Exact dimer ground states of a spin-½ chain with two dimers per cell

Each cell n ∈ ℤ has spins aₙ, bₙ, cₙ and dₙ of length ½ (ħ = 1), in that order. With Tₙ = aₙ + bₙ and Uₙ = cₙ + dₙ,

H = D + λV, D = Σₙ [0.5 Tₙ² + 0.5 Uₙ²], V = Σₙ [bₙ·Tₙ₊₁ + cₙ·Tₙ + 2 aₙ₊₁·Uₙ + bₙ₊₁·Uₙ].

Singlets on these dimers have energy 0. Bracket the range −λ₋ ≤ λ ≤ λ₊ in which no state is lower.

Bounds are rounded outwards (lower ones down, upper ones up). Percentages come from the printed bounds.

If C is a spin, or a sum of spins, outside a dimer of total spin T, and has length at most ℓ, then −r T²/2 ≤ C·T ≤ ℓ T²/2, with r = 1 for ℓ = ½ and ℓ + 1 otherwise, the triplet being the worst case. H ≥ 0 as long as each dimer's term in D pays for its terms in λV.

For λ > 0, the terms of V, grouped by dimer, obey (bₙ₋₁ + cₙ)·Tₙ ≥ −2 Tₙ²/2 and (aₙ₊₁ + bₙ₊₁)·Uₙ + aₙ₊₁·Uₙ ≥ −(2 + 1) Uₙ²/2, so λ₊ ≥ 1/3. H is also the sum of the translates of

0.025 T₁² + 0.475 T₂² + 0.5 U₁² + λ[b₁·T₂ + 0.4 c₁·T₁ + 0.6 c₂·T₂ + 2 a₂·U₁ + b₂·U₁],

which on a₁…c₂ first turns negative at |λ| = 0.5242 for total spin ½, 0.5605 for 3/2 and 1.2382 for 5/2 (and no sooner for any other), so λ₊ ≥ 0.524.

Any state with ⟨λV⟩ < 0 wins once |λ| > ⟨D⟩/|⟨V⟩|. Trial states that gained little or nothing are left out. As a product state that repeats every cell, couple b₁ with c₁ to a singlet, so that ⟨b₁·c₁⟩ = −3/4; likewise d₁ with a₂. Per cell this has ⟨D⟩ = 3/2 and ⟨V⟩ = −9/4, so λ₊ ≤ 2/3. The best state of a finite run, with singlets elsewhere, gives λ₊ ≤ 0.6140 on a₁…b₂ (total spin 0), 0.5844 on a₁…d₂ (0), 0.5823 on a₁…b₃ (0) and 0.5808 on a₁…d₃ (0). Matrix-product states of bond dimension χ give λ₊ ≤ 0.7372/1.2721 ≤ 0.5796 (χ = 8), 1.1004/1.9027 ≤ 0.5784 (χ = 16) and 1.1080/1.9192 ≤ 0.5774 (χ = 32). The shares printed above for a₁…c₂ are rounded, so its optimized bound below is higher. Sharing each term among its copies in a cluster, equally or optimally, gives these lower bounds on λ₊:

best cluster tried of each length | equal shares | optimized | short of 0.5774 by | time
b₁…c₂ | 0.4999 | 0.4999 | 13% | 0.02 s
a₁…c₂ | 0.443 | 0.5259 | 8.9% | 0.03 s
d₁…c₃ | 0.443 | 0.5259 | 8.9% | 0.04 s
b₁…b₃ | 0.489 | 0.544 | 5.8% | 0.08 s
a₁…b₃ | 0.480 | 0.552 | 4.4% | 0.2 s
a₁…c₃ | 0.479 | 0.556 | 3.7% | 1 s
c₁…b₄ | 0.502 | 0.557 | 3.5% | 5 s

So 0.557 ≤ λ₊ ≤ 0.5774. The lower bound comes from the row c₁…b₄, and the upper from the state with χ = 32, by separate certificates that are not printed.

For λ < 0, the terms of −V, grouped by dimer, obey −(bₙ₋₁ + cₙ)·Tₙ ≥ −Tₙ²/2 and −(aₙ₊₁ + bₙ₊₁)·Uₙ − aₙ₊₁·Uₙ ≥ −(1 + 1/2) Uₙ²/2, so λ₋ ≥ 2/3. H is also the sum of the translates of

0.5 T₂² + 0.5 U₁² + λ[b₁·T₂ + c₂·T₂ + 2 a₂·U₁ + b₂·U₁],

which on b₁…c₂ first turns negative at |λ| = 5.7016 for total spin 0, 3.1897 for 1, 1.0000 for 2 and 0.8000 for 3, so λ₋ ≥ 0.8.

As a product state that repeats every cell, point a₁, b₁, c₁, d₁ up. Per cell this has ⟨D⟩ = 2 and ⟨V⟩ = 5/2, so λ₋ ≤ 4/5. So λ₋ = 4/5 exactly.